Frustrating spins 1/2 on a 12-site fragment of the kagome lattice

All 12 sites have spin s = 1/2. H = Σ J Sᵢ·Sⱼ over 16 bonds:
J = 1 on 1–4, 2–3, 2–6, 3–7, 4–5, 4–7, 6–8, 7–9, 7–10, 8–9, 10–11, 10–12
J = x on 1–5, 3–4, 9–10, 11–12
As x rises from 0, bound the first point x* at which the ground state's total spin changes.

Bounds are rounded outwards (lower ones down, upper ones up), and the intercepts and slopes of the states' lines are rounded up. Percentages come from the printed bounds.

Write H = A + xB. For x ≤ 0, Lieb–Mattis applies to the sublattices {1,2,5,7,8,11,12} and {3,4,6,9,10}, of spins 7×1/2 = 7/2 and 5×1/2 = 5/2, so S = 1. Let E be the lowest energy with S = 1, and F that of the other 6 sectors. Certified diagonalization (<0.1 s) gives, at x = 0:
S | multiplets | energy ≥ | slope ⟨B⟩ ≤
0 | 132 | −4.953 | 0.677
1 | 297 | −5.012 | 0.739
2 | 275 | −4.458 | 0.635
3 | 154 | −3.155 | 0.742
4 | 54 | −1.595 | 0.970
The 2 sectors left out have energy ≥ 0.219.

Split B into solvable pieces:
  S₁·S₅ ≥ −(1/2)×(1/2 + 1) = −0.75; likewise S₁₁·S₁₂
  S₃·S₄ ≥ −(1/2)×(1/2 + 1) = −0.75; likewise S₉·S₁₀
So B ≥ −2×0.75 − 2×0.75 = −3. By Weyl, F ≥ −4.953 − 3x while E's state at x = 0 gives E ≤ −5.011 + 0.739x, so x* ≥ 0.058/3.739 ≥ 0.0155.

E and F are concave, so they lie above their chords and below their states' lines ⟨A⟩ + x⟨B⟩. The spin holds while one of E's lines is under F's chords, and has changed once one of F's lines is under E's chords. A coarse scan first finds the spin changed at x = 1, so start there.
x = 1: E ≥ −4.531 with line −3.05 − 1.479x, and F ≥ −4.828 (S = 0) with line −2.615 − 2.211x.
  −5.011 + 0.739x minus F's chord is −0.058 at 0 and 0.556 at 1, so x* ≥ 1×0.058/0.614 ≥ 0.094.
  −2.615 − 2.211x minus E's chord is 2.397 at 0 and −0.295 at 1, so x* ≤ 1×2.397/2.692 ≤ 0.90.
x = 0.5: E ≥ −4.674 with line −4.975 + 0.604x, and F ≥ −4.646 (S = 0) with line −4.917 + 0.544x.
  [0, 0.5] is safe: at worst, where two of E's lines meet at 0.036/0.135, −4.813 < −4.790.
  −4.975 + 0.604x minus F's chord is −0.027 at 0.5 and 0.457 at 1, so x* ≥ 0.5 + 0.5×0.027/0.484 ≥ 0.52.
  −2.615 − 2.211x minus E's chord is 0.9535 at 0.5 and −0.295 at 1, so x* ≤ 0.5 + 0.5×0.9535/1.2485 ≤ 0.89.
x = 0.7: E ≥ −4.561 with line −4.93 + 0.529x, and F ≥ −4.544 (S = 0) with line −4.875 + 0.475x.
  [0.5, 0.7] is safe: at worst, at 0.7, −4.559 < −4.544.
  −4.93 + 0.529x minus F's chord is −0.0157 at 0.7 and 0.427 at 1, so x* ≥ 0.7 + 0.3×0.0157/0.4427 ≥ 0.71.
  −2.615 − 2.211x minus E's chord is 0.3983 at 0.7 and −0.295 at 1, so x* ≤ 0.7 + 0.3×0.3983/0.6933 ≤ 0.88.
x = 0.8: E ≥ −4.51 with line −4.898 + 0.487x, and F ≥ −4.498 (S = 0) with line −4.847 + 0.437x.
  [0.7, 0.8] is safe: at worst, at 0.8, −4.508 < −4.498.
  −4.898 + 0.487x minus F's chord is −0.0104 at 0.8 and 0.417 at 1, so x* ≥ 0.8 + 0.2×0.0104/0.4274 ≥ 0.804.
  −2.615 − 2.211x minus E's chord is 0.1262 at 0.8 and −0.295 at 1, so x* ≤ 0.8 + 0.2×0.1262/0.4212 ≤ 0.860.
x = 0.9: E ≥ −4.4632 with line −4.8591 + 0.44x, and F ≥ −4.6085 (S = 0) with line −2.6615 − 2.1632x.
  −4.898 + 0.487x minus F's chord is −0.0104 at 0.8 and 0.1488 at 0.9, so x* ≥ 0.8 + 0.1×0.0104/0.1592 ≥ 0.806.
  −2.6615 − 2.1632x minus E's chord is 0.11794 at 0.8 and −0.14518 at 0.9, so x* ≤ 0.8 + 0.1×0.11794/0.26312 ≤ 0.845.
x = 0.83: E ≥ −4.4951 with line −4.8874 + 0.4727x, and F ≥ −4.485 (S = 0) with line −4.8376 + 0.4249x.
  [0.8, 0.83] is safe: at worst, at 0.83, −4.495 < −4.485.
  −4.8874 + 0.4727x minus F's chord is −0.010059 at 0.83 and 0.14653 at 0.9, so x* ≥ 0.83 + 0.07×0.010059/0.156589 ≥ 0.834.
x = 0.85: E ≥ −4.4858 with line −4.8797 + 0.4636x, and F ≥ −4.5009 (S = 0) with line −2.6814 − 2.1404x.
  −4.8874 + 0.4727x minus F's chord is −0.010059 at 0.83 and 0.015295 at 0.85, so x* ≥ 0.83 + 0.02×0.010059/0.025354 ≥ 0.8379.
  −2.6814 − 2.1404x minus E's chord is 0.037168 at 0.83 and −0.01494 at 0.85, so x* ≤ 0.83 + 0.02×0.037168/0.052108 ≤ 0.8443.

So 0.8379 ≤ x* ≤ 0.8443. The width is 0.76% of the lower end, and Weyl's bound reached 1.8% of that end. To first order in x, S = 0 would cross at (−4.953 + 5.012)/(0.739 − 0.677) ≈ 0.952. Classical spins start to cant near 0.500. Further diagonalization finds a ground state with S = 0 at x = 0.846, 1, 1.5, 2, 3, 5 and 10.